A particle in a polyomino of 16 squares with four partitions

· · A · ·
B C D E F
G H I J K
L M N O P

A to P are unit squares. Walls of zero thickness stand between D and I, between E and F, between H and I and between H and M. Bound the lowest eigenvalue λ of the continuum −∇² in the lettered region, with ψ = 0 on its walls. How is the kinetic energy shared between the directions?

Bounds, including the ranges in percent, are rounded outwards (lower ones down, upper ones up). Gaps and those ranges come from the printed bounds.

Enlarging the region lowers λ, so the enclosing 5×4 box gives λ ≥ π²(1/25 + 1/16) ≥ 1.011. Rounding it into a disc of the same area 16 also lowers it (Faber–Krahn), so λ ≥ 2.4048²π/16 ≥ 1.135. Along a wall-to-wall chord of length ℓ, the kinetic energy is at least π²/ℓ² per unit probability. Summed over the axis-parallel chords through a point, 1/ℓ² is 1/25 + 1/9 = 34/225 in L, O and P; 1/16 + 1/9 = 25/144 in B and E; 1/9 + 1/9 = 2/9 in J and K; 1/25 + 1/4 = 29/100 in N; 1/16 + 1/4 = 5/16 in C and D; 1/9 + 1/4 = 13/36 in G and I; and no less in A, F, H and M. So λ ≥ 34π²/225 ≥ 1.491.

The inscribed 3×2 rectangle IJKNOP gives λ ≤ 13π²/36 ≤ 3.565. A better trial state mixes the normalized ground states of four rectangles, each extended by zero: u₁ on IJKNOP (3×2, level 3.565), u₂ on LMNOP (5×1, level 10.27), u₃ on EJO (1×3, level 10.97) and u₄ on FKP (1×3, level 10.97). Where they overlap, (∫uᵢuⱼ, ∫∇uᵢ·∇uⱼ) is (0.439, 1.26) for u₁u₂; (0.580, 1.28) for u₁u₃; (0.290, 0.637) for u₁u₄; (0.163, 0.244) for u₂u₃; (0.0624, 0.0931) for u₂u₄. These are rounded to the safe side, and ψ = 20u₁ + u₂ + 2u₃ + u₄ has ∫ψ² ≥ 482.3368 and ∫|∇ψ|² ≤ 1670.5622, so λ ≤ 3.464.

Hersch's method gives each shared edge its own number p, and adds p∫ψ² over that edge to the energy on one side and −p∫ψ² on the other, which changes nothing in total. Each square then separates into intervals with these Robin coefficients at their ends (∞ at walls), and λ is at least the lowest square's level. The table gives each interval's two coefficients and its ground state, with rounded constants and coordinates measured within the square, and adds up the exact levels, each rounded down.

square | x ends: ground state | y ends: ground state | level ≥
A | (∞, ∞): sin(πx) | (−2.6, ∞): sinh(2.57(1−y)) | 9.869 − 6.604 = 3.265
B | (∞, −0.6): sin(1.05x) | (−0.3, ∞): sin(1.35(1−y)) | 1.108 + 1.829 = 2.937
C | (0.6, −1.1): cosh(1.17x + 0.57) | (1, ∞): sin(2.03(1−y)) | −1.370 + 4.115 = 2.745
D | (1.1, −1.7): cosh(1.72x + 0.75) | (∞, 2.6): sin(2.40y) | −2.973 + 5.744 = 2.771
E | (1.7, ∞): sin(2.22(1−x)) | (−1.6, ∞): sinh(1.43(1−y)) | 4.944 − 2.031 = 2.913
F | (∞, ∞): sin(πx) | (−2.6, ∞): sinh(2.57(1−y)) | 9.869 − 6.604 = 3.265
G | (∞, −0.2): sin(1.43x) | (0.5, 0.3): cos(0.861y − 0.53) | 2.050 + 0.741 = 2.791
H | (0.2, ∞): sin(1.69(1−x)) | (∞, −1): y | 2.851
I | (∞, −0.9): sin(0.542x) | (0.1, ∞): sin(1.63(1−y)) | 0.294 + 2.663 = 2.957
J | (0.9, 0.7): cos(1.18x − 0.65) | (0.3, 1.6): cos(1.18y − 0.25) | 1.401 + 1.398 = 2.799
K | (−0.7, ∞): sin(0.921(1−x)) | (0.4, 2.6): sin(1.37(1−y) + 0.48) | 0.847 + 1.876 = 2.723
L | (∞, −0.4): sin(1.26x) | (∞, −0.5): sin(1.17y) | 1.598 + 1.358 = 2.956
M | (0.4, −2.6): cosh(2.62x + 0.15) | (∞, ∞): sin(πy) | −6.867 + 9.869 = 3.002
N | (2.6, −0.5): sin(0.681x + 0.26) | (∞, −0.1): sin(1.50y) | 0.464 + 2.263 = 2.727
O | (0.5, 0.5): cos(0.960x − 0.48) | (∞, −0.3): sin(1.35y) | 0.921 + 1.829 = 2.750
P | (−0.5, ∞): sin(1.17(1−x)) | (∞, −0.4): sin(1.26y) | 1.358 + 1.598 = 2.956

Hence λ ≥ 2.723, set by K. Subdividing tightens this. Each row below uses the optimal p on its grid for the lower bound, and Rayleigh–Ritz with piecewise biquadratic functions for the upper one. Graded parts grow as 1:3:5:… from both ends.

parts per side | numbers p | functions | lower | upper | gap/upper | time
1 | 19 | 38 | 2.809 | 3.192 | 12% | 9 ms
2 equal | 102 | 204 | 2.908 | 3.137 | 7.3% | 30 ms
4 equal | 460 | 920 | 2.985 | 3.110 | 4.0% | 50 ms
8 equal | 1944 | 3888 | 3.031 | 3.097 | 2.1% | 0.2 s
8 graded | 1944 | 3888 | 3.060 | 3.088 | 0.91% | 0.2 s
16 graded | 7984 | 15968 | 3.0760 | 3.0847 | 0.28% | 1.1 s

The certificate's 2.723 closes 77% of the gap between the chords' 1.491 and the upper bound 3.0847.

Let T be the ground state's kinetic energy along the x axis. Multiplying that term by t is the same as dividing lengths along the axis by √t, and the new level is at most 3.0847 + (t − 1)T.

t | lower | upper | hence
0.25 | 1.942 | 1.956 | T ≤ 1.53
0.64 | 2.603 | 2.618 | T ≤ 1.34
0.81 | 2.833 | 2.848 | T ≤ 1.33
1.21 | 3.319 | 3.334 | T ≥ 1.11
1.44 | 3.579 | 3.594 | T ≥ 1.12
4 | 6.076 | 6.092 | T ≥ 0.997

With 3.0760 ≤ λ ≤ 3.0847, T is 36% to 44% of λ along x (the best trial state has 39.4%).